Ground-state phase diagram of the Ising model on the lattice of coupled ladders

The infinite lattice of coupled ladders has sites (0,0), (3,0), repeated with periods (0,3) and (7,0), with metric R² = x² + y². Each site has a spin σ = ±1, and H = Σ J σᵢσⱼ, counting each pair once, with couplings labelled by symmetry class.

class | R² | example | pairs per site
1 | 9 | (0,0) to (0,3) | 1
1′ | 9 | (0,0) to (3,0) | 1/2
2 | 16 | (−4,0) to (0,0) | 1/2
6 | 45 | (0,0) to (3,6) | 1

Bound the ground-state energy per site, E₀, for all real J₁, J₁′, J₂ and J₆.

With spatial averages C = ⟨σᵢσⱼ⟩, the energy per site is E = J₁C₁ + (1/2)J₁′C₁′ + (1/2)J₂C₂ + J₆C₆. An inequality that holds in every state of a small cluster can be averaged over all the cluster's symmetry images. That makes it a linear constraint on these moments in any configuration, periodic or not. Below, a, b, c, … are the values on a cluster's sites, in order, and brackets give the classes of their pairs.

On the parallelogram a (0,−3), b (0,0), c (3,0), d (3,3) [ab, cd in class 1; bc in 1′; da in 6], one of a = b, b = c, c = d, d ≠ a must fail. Their failure rates obey 2(1 − C₁)/2 + (1 − C₁′)/2 + (1 + C₆)/2 ≥ 1, or L₁ = 2 − 2C₁ − C₁′ + C₆ ≥ 0.
On the parallelogram a (0,0), b (0,−3), c (3,3), d (3,0) [ab, cd in 1; da in 1′; bc in 6], one of a = b, b = c, c = d, d ≠ a must fail. Their failure rates obey 2(1 − C₁)/2 + (1 − C₆)/2 + (1 + C₁′)/2 ≥ 1, or L₂ = 2 − 2C₁ + C₁′ − C₆ ≥ 0.
On the parallelogram a (0,0), b (3,0), c (3,3), d (0,−3) [bc, da in 1; ab in 1′; cd in 6], one of a = b, b ≠ c, c ≠ d, d ≠ a must fail. Their failure rates obey (1 − C₁′)/2 + 2(1 + C₁)/2 + (1 + C₆)/2 ≥ 1, or L₃ = 2 + 2C₁ − C₁′ + C₆ ≥ 0.
On the parallelogram a (0,−3), b (3,3), c (3,0), d (0,0) [bc, da in 1; cd in 1′; ab in 6], one of a = b, b ≠ c, c ≠ d, d ≠ a must fail. Their failure rates obey (1 − C₆)/2 + 2(1 + C₁)/2 + (1 + C₁′)/2 ≥ 1, or L₄ = 2 + 2C₁ + C₁′ − C₆ ≥ 0.

These, with the obvious 1 + C₁′ ≥ 0, 1 − C₁′ ≥ 0, 1 + C₂ ≥ 0, 1 − C₂ ≥ 0, 1 + C₆ ≥ 0 and 1 − C₆ ≥ 0, enclose a polytope with 12 vertices. As E is linear, its least value at a vertex bounds E₀ from below.

vertex | k with Lₖ = 0 | C₁ | C₁′ | C₂ | C₆ | E
I | 1, 2 | 1 | 1 | 1 | 1 | (2J₁ + J₁′ + J₂ + 2J₆)/2
II | 1, 2 | 1 | −1 | −1 | −1 | (2J₁ − J₁′ − J₂ − 2J₆)/2
III | 1, 2 | 1 | 1 | −1 | 1 | (2J₁ + J₁′ − J₂ + 2J₆)/2
IV | 1, 2 | 1 | −1 | 1 | −1 | (2J₁ − J₁′ + J₂ − 2J₆)/2
V | 3, 4 | −1 | 1 | 1 | 1 | (J₁′ + J₂ + 2J₆ − 2J₁)/2
VI | 3, 4 | −1 | 1 | −1 | 1 | (J₁′ + 2J₆ − 2J₁ − J₂)/2
VII | 3, 4 | −1 | −1 | 1 | −1 | (J₂ − 2J₁ − J₁′ − 2J₆)/2
VIII | 3, 4 | −1 | −1 | −1 | −1 | (−2J₁ − J₁′ − J₂ − 2J₆)/2
IX | 1, 3 | 0 | 1 | 1 | −1 | (J₁′ + J₂ − 2J₆)/2
X | 1, 3 | 0 | 1 | −1 | −1 | (J₁′ − J₂ − 2J₆)/2
XI | 2, 4 | 0 | −1 | 1 | 1 | (J₂ + 2J₆ − J₁′)/2
XII | 2, 4 | 0 | −1 | −1 | 1 | (2J₆ − J₁′ − J₂)/2

Periodic structures realize these:
I: σ = +1 everywhere.
II: σ = −1 only where x ≡ 3 mod 7 (2-site cell).
III: σ = −1 only where x ≡ 0, 3 mod 14 (4-site cell).
IV: σ = −1 only where x ≡ 0 mod 2 (4-site cell).
V: σ = −1 only where y ≡ 0 mod 2 (4-site cell).
VI: σ = −1 only where x + 7y ≡ 0, 3 mod 14 (4-site cell).
VII: σ = −1 only where x + y ≡ 0 mod 2 (4-site cell).
VIII: σ = −1 only where 2x + 7y ≡ 0, 13 mod 14 (4-site cell).
IX: σ = −1 only where y ≡ 0, 1 mod 4 (8-site cell).
X: σ = −1 only where 2x + 7y ≡ 0, 6, 7, 13 mod 28 (8-site cell).
XI: σ = −1 only where 2x + y ≡ 0, 1 mod 4 (8-site cell).
XII: σ = −1 only where 4x + 7y ≡ 0, 5, 7, 26 mod 28 (8-site cell).

As all 12 are realized, the bound is always exact. A realized vertex is a ground state wherever no adjacent vertex (in brackets) is lower, for example:
X: J₁ ≥ J₁′ (II), J₁ + 2J₆ ≥ 0 (III), 2J₆ ≥ J₁ (VI), J₁ + J₁′ ≤ 0 (VIII), J₂ ≥ 0 (IX).
XI: J₁ + J₁′ ≥ 0 (I), J₁ ≥ 2J₆ (IV), J₁′ ≥ J₁ (V), J₁ + 2J₆ ≤ 0 (VII), J₂ ≤ 0 (XII).
XII: J₁ ≥ 2J₆ (II), J₁ + J₁′ ≥ 0 (III), J₁′ ≥ J₁ (VI), J₁ + 2J₆ ≤ 0 (VIII), J₂ ≥ 0 (XI).

The last table starts from the box in which each moment has its own range, and admits the Lₖ by cluster size. It counts the region's vertices and those that a structure realizes. The searches whose results were kept took under 0.01 s, with candidate clusters and inequalities already listed.

inequalities | vertices | realized | relative volume
none | 16 | 8 | 1.50
up to 4 sites | 12 | 12 | 1.00